He₄⁷⁺ as a T: a lower bound from the local energy of a combination of Slater functions

An electron moves around these fixed nuclei, with positions (x, y, z) in bohr:
  1: charge 2 at (−0.25, 0, 0)
  2: charge 2 at (0.75, 0, 0)
  3: charge 2 at (−0.25, 1, 0)
  4: charge 2 at (−0.25, −1, 0)
E is the ground-state energy. In atomic units, without the constant repulsion between the nuclei, H = −∇²/2 + V, where V is the sum over the nuclei of −(charge)/(distance from the nucleus). Write Δ for ∇².
A variational calculation with many Gaussians gives E ≈ −8.172 (computed). The task is to prove a lower bound without a basis set.

Terms that are alike share a coefficient, and are written as sums:
  Σ is over all the nuclei
  Σ_B is over nucleus 2
  Σ_C is over nuclei 3 and 4
  Σ_K is over the pair (1, 2), 1.0 apart
  Σ_L is over the pairs (1, 3) and (1, 4), 1.0 apart
  Σ_M is over the pairs (2, 3) and (2, 4), 1.4 apart
  Σ_T is over the triples (1, 2, 3) and (1, 2, 4)
Inside a sum, a, b and d are the electron's distances from the first, second and third nucleus. So |∇a| = 1 and Δa = 2/a, and c = ∇a·∇b is the cosine of the angle between the directions to the two nuclei. Also r² = x² + y² + z².

For a positive function P, which may have cusps but no kink across a surface, the local energy of φ = P is
  W = Hφ/φ = V − ΔP/(2P).
For any state ψ, integration by parts gives ⟨ψ|H − W|ψ⟩ = ∫|∇ψ − ψ∇φ/φ|²/2 ≥ 0, so E ≥ inf W (Barta's inequality). If P is a linear combination of fixed functions, W ≥ a given bound is one linear constraint on the coefficients for each point, so the best bound comes from linear programs, and needs no integrals. Only a few constraints are active. Adding a multiple of f to P changes W at the rate ((V − W)f − Δf/2)/P. The sum of these rates, weighted by the active constraints' Lagrange multipliers, is the rate at which the best bound starts to change, so it gives the coefficient's sign. The exception is an f that outgrows P far away, as a negative coefficient would then make P negative. Limits are for ε → 0⁺. Where W diverges, the constraint is that its leading coefficient is not negative, and the rates are those of that coefficient. The rates use the printed coefficients. Multipliers and optimized values are only computed. The multipliers add up to 1, apart from those where W diverges, and negligible ones are left out. “Proved” means that P > 0 and W ≥ the bound were verified for all configurations by interval arithmetic on boxes, with 1/r as a coordinate far away, and with each pole bounded through its coefficient. Proved bounds are rounded down, and the gaps and their percentages come from the bounds and E as printed.

Far away, W tends to −k²/2 if P falls off as exp(−kr), so the bound can only approach E if k ≤ √(−2E) ≈ 4.04. Start with equal orbitals on all the nuclei, P = Σ(exp(−3.6a)). At a nucleus, W has a pole with coefficient 3.6/P minus the charge. For one nucleus of each kind:
  nucleus 1: P ≈ 1.082, coefficient 1.327
  nucleus 2: P ≈ 1.040, coefficient 1.462
  nucleus 3: P ≈ 1.034, coefficient 1.482
No pole is negative, and E ≥ −11.4 is proved, which leaves a gap of 3.2 to the computed E. W is lowest at (0.2, 0.4, 0), 0.60 from nucleus 1, which is constraint (1).

Each new term comes from a scan of simple ones, with exponents and constants sized from the variational calculation. Every candidate in turn is added, with all the coefficients roughly optimized, and is set aside if that fails or makes them very large. One of the rest is picked by how close its bound comes to the computed E, with a penalty for a long formula. The other candidates shown are sampled afterwards, favouring those that gain, but leaving out any that beat it or nearly tie. Pairs of the candidates shown are tried too, though some may be skipped. A pair is kept only if it looks clearly better than those tried that include the term picked and have no tiny coefficient. The search also tries dropping a term that it added earlier. These tries are reported only when they are adopted.

Round 1. About 130 candidates are tried for a term βf, including these:
  f = Σ_K(exp(−3.6a)/(2 + b)), Δf = Σ_K((−7.2/(a(2 + b)) + 12.96/(2 + b) − 2/(b(2 + b)²) + 7.2c/(2 + b)² + 2/(2 + b)³) exp(−3.6a)).
  f = Σ_T(exp(−1.2a − 1.2b − 1.2d)).
  f = Σ_B(a exp(−10a)), Δf = Σ_B((2/a − 40 + 100a) exp(−10a)).
  f = Σ_L((b − a) exp(−3.6b)), Δf = Σ_L((−2/a + 2/b − 14.4 + 7.2a/b − 12.96a + 12.96b + 7.2c) exp(−3.6b)).
With all the coefficients optimized again:
  f | rate at (1) | best β | bound
  Σ_K(exp(−3.6a)/(2 + b)) | 0.20 | 6.2 | −11.0
  Σ_T(exp(−1.2a − 1.2b − 1.2d)) | 2.2 | 5.2 | −9.3
  Σ_B(a exp(−10a)) | −0.060 | −4.9 | −11.2
  Σ_L((b − a) exp(−3.6b)) | 1.0 | 0.59 | −11.2
Keep Σ_T(exp(−1.2a − 1.2b − 1.2d)), so that P = Σ(exp(−3.6a)) + β Σ_T(exp(−1.2a − 1.2b − 1.2d)).
With β = 5, E ≥ −9.3 is proved, which leaves a gap of 1.1.
At the optimum, the active constraint is:
  (1) (−0.7, 0.2, 0), 0.49 from nucleus 1: multiplier 1

Round 2. About 130 candidates are tried for a term γf, including these:
  f = x² exp(−6√(0.3 + r²)), Δf = (2 + 36r²x²/(0.3 + r²) + 6r²x²/((0.3 + r²)√(0.3 + r²)) − 42x²/√(0.3 + r²)) exp(−6√(0.3 + r²)).
  f = Σ_C(a² exp(−10a)), Δf = Σ_C((6 − 60a + 100a²) exp(−10a)).
  f = Σ_K(b² exp(−3.6a)), Δf = Σ_K((6 − 7.2b²/a + 12.96b² − 14.4bc) exp(−3.6a)). It outgrows P far away, so γ ≥ 0.
  f = x exp(−3.6√(1 + r²))/(1 + r²), Δf = (−18x/((1 + r²)√(1 + r²)) − 10x/(1 + r²)² + 12.96r²x/(1 + r²)² + 18r²x/((1 + r²)²√(1 + r²)) + 8r²x/(1 + r²)³) exp(−3.6√(1 + r²)).
  f = Σ_M((b − a) exp(−3.6b)), Δf = Σ_M((−2/a + 2/b − 14.4 + 7.2a/b − 12.96a + 12.96b + 7.2c) exp(−3.6b)).
  f = Σ_M(ab exp(−3a − 3b)), Δf = Σ_M((2a/b + 2b/a − 6a(2 + c) − 6b(2 + c) + 2c + 18ab(1 + c)) exp(−3a − 3b)).
  f = Σ_L(ab exp(−1.8a − 1.8b)), Δf = Σ_L((2a/b + 2b/a − 3.6a(2 + c) − 3.6b(2 + c) + 2c + 6.48ab(1 + c)) exp(−1.8a − 1.8b)). It outgrows P far away, so γ ≥ 0.
With all the coefficients optimized again:
  f | rate at (1) | best γ | bound
  x² exp(−6√(0.3 + r²)) | 0.032 | 26 | −8.91
  Σ_C(a² exp(−10a)) | −0.0040 | −13 | −9.23
  Σ_K(b² exp(−3.6a)) | 3.2 | 0.34 | −8.85
  x exp(−3.6√(1 + r²))/(1 + r²) | −0.055 | −12 | −8.83
  Σ_M((b − a) exp(−3.6b)) | 0.29 | 0.40 | −9.16
  Σ_M(ab exp(−3a − 3b)) | −0.0070 | −17 | −9.19
  Σ_L(ab exp(−1.8a − 1.8b)) | 0.34 | 0.82 | −9.18
Keep x exp(−3.6√(1 + r²))/(1 + r²), so that P = Σ(exp(−3.6a)) + β Σ_T(exp(−1.2a − 1.2b − 1.2d)) + γx exp(−3.6√(1 + r²))/(1 + r²).
With γ = −12 and β = 6, E ≥ −8.85 is proved, which leaves a gap of 0.68.
At the optimum, the active constraints are:
  (1) (0.5, 0, 0.6), 0.65 from nucleus 2: multiplier 0.41
  (2) (−0.52, 0, 0), 0.27 from nucleus 1: multiplier 0.34
  (3) (−0.69, 0.54, 0), 0.64 from nucleus 3: multiplier 0.25

Round 3. So far k = 3.6. Try other values in P = Σ(exp(−ka)) + β Σ_T(exp(−ka/3 − kb/3 − kd/3)) + γx exp(−k√(1 + r²))/(1 + r²), with k/3 rounded up to two digits, optimizing the coefficients for each:
  k = 2.9: −9.376
  k = 3.2: −8.812
  k = 3.5: −8.807
  k = 3.6: −8.833
  k = 3.8: −9.247
  k = 4: −9.935
Keep k = 3.5, so that P = Σ(exp(−3.5a)) + β Σ_T(exp(−1.2a − 1.2b − 1.2d)) + γx exp(−3.5√(1 + r²))/(1 + r²).
With γ = −10 and β = 5.8, E ≥ −8.82 is proved, which leaves a gap of 0.65.
At the optimum, the active constraints are:
  (1) (0.4, 0, 0.6), 0.69 from nucleus 2: multiplier 0.41
  (2) (−0.52, 0, 0), 0.27 from nucleus 1: multiplier 0.34
  (3) (−0.6, 0.5, 0), 0.61 from nuclei 1 and 3: multiplier 0.25

Round 4. About 130 candidates are tried for a term δf, including these:
  f = Σ_K(b² exp(−3.5a)), Δf = Σ_K((6 − 7b²/a + 12.25b² − 14bc) exp(−3.5a)). It outgrows P far away, so δ ≥ 0.
  f = Σ_M(ab exp(−3a − 3b)).
  f = Σ_M(ab exp(−5a − 5b)), Δf = Σ_M((2a/b + 2b/a − 10a(2 + c) − 10b(2 + c) + 2c + 50ab(1 + c)) exp(−5a − 5b)).
  f = Σ_C(exp(−3.5a)/(2 + a)), Δf = Σ_C((−7/(a(2 + a)) + 12.25/(2 + a) − 2/(a(2 + a)²) + 7/(2 + a)² + 2/(2 + a)³) exp(−3.5a)).
With all the coefficients optimized again:
  f | rates at (1), (2), (3) | weighted sum | best δ | bound
  Σ_K(b² exp(−3.5a)) | −0.26, 3.8, 0.69 | 1.4 | 0.23 | −8.67
  Σ_M(ab exp(−3a − 3b)) | 0.015, −0.013, −0.00069 | 0.0016 | 8.2 | −8.80
  Σ_M(ab exp(−5a − 5b)) | −0.0011, −0.00043, −0.00049 | −0.00072 | −90 | −8.74
  Σ_C(exp(−3.5a)/(2 + a)) | −0.045, −0.13, −0.14 | −0.098 | −1.1 | −8.71
Keep Σ_K(b² exp(−3.5a)), so that P = Σ(exp(−3.5a)) + β Σ_T(exp(−1.2a − 1.2b − 1.2d)) + γx exp(−3.5√(1 + r²))/(1 + r²) + δ Σ_K(b² exp(−3.5a)).
With δ = 0.2, γ = −10 and β = 7.7, E ≥ −8.69 is proved, which leaves a gap of 0.52.
At the optimum, the active constraints are:
  (1) (−0.6, 0.6, 0), 0.53 from nucleus 3: multiplier 0.39
  (2) (−0.18, 0, 0.21), 0.22 from nucleus 1: multiplier 0.31
  (3) (0.6, 0, 0.6), 0.62 from nucleus 2: multiplier 0.3

Round 5. About 130 candidates are tried for a term ηf, including these:
  f = Σ_K((a − b) exp(−3.5a)), Δf = Σ_K((2/a − 2/b − 14 + 7b/a + 12.25a − 12.25b + 7c) exp(−3.5a)).
  f = Σ_B(a³ exp(−3.5a)), Δf = Σ_B((12a − 28a² + 12.25a³) exp(−3.5a)). It outgrows P far away, so η ≥ 0.
  f = Σ_M(exp(−3a − 3b)), Δf = Σ_M((−6/a − 6/b + 18 + 18c) exp(−3a − 3b)).
  f = Σ_B(a exp(−10a)).
With all the coefficients optimized again:
  f | rates at (1), (2), (3) | weighted sum | best η | bound
  Σ_K((a − b) exp(−3.5a)) | 0.15, −0.53, 0.11 | −0.073 | −0.15 | −8.67
  Σ_B(a³ exp(−3.5a)) | 0.0017, −0.076, 0.086 | 0.0029 | no gain (meaning under about 1% of what is left to gain)
  Σ_M(exp(−3a − 3b)) | −0.017, −0.027, −0.031 | −0.024 | −4.9 | −8.56
  Σ_B(a exp(−10a)) | −0.000030, −0.0014, −0.051 | −0.016 | −2.2 | −8.65
Keep Σ_M(exp(−3a − 3b)), so that P = Σ(exp(−3.5a)) + β Σ_T(exp(−1.2a − 1.2b − 1.2d)) + γx exp(−3.5√(1 + r²))/(1 + r²) + δ Σ_K(b² exp(−3.5a)) + η Σ_M(exp(−3a − 3b)).
With η = −5, δ = 0.2, γ = −12 and β = 8.1, E ≥ −8.57 is proved, which leaves a gap of 0.40.

So far, P = Σ(exp(−3.5a)) + 8.1 Σ_T(exp(−1.2a − 1.2b − 1.2d)) − 12x exp(−3.5√(1 + r²))/(1 + r²) + 0.2 Σ_K(b² exp(−3.5a)) − 5 Σ_M(exp(−3a − 3b))
gives E ≥ −8.57. The gap is 4.9% of the binding energy, −E.

The search went further. Those steps are left out, as each gained little or was not proved, but they did lead to a better bound. The best one proved is E ≥ −8.53, which leaves a gap of 0.36, and comes from
  P = Σ(exp(−3.5a)) + 8.4 Σ_T(exp(−1.2a − 1.2b − 1.2d)) − 12x exp(−3.5√(1 + r²))/(1 + r²) + 0.2 Σ_K(b² exp(−3.5a)) − 5.3 Σ_M(exp(−3a − 3b)) − 0.7 Σ_C(exp(−3.5a)/(2 + a)).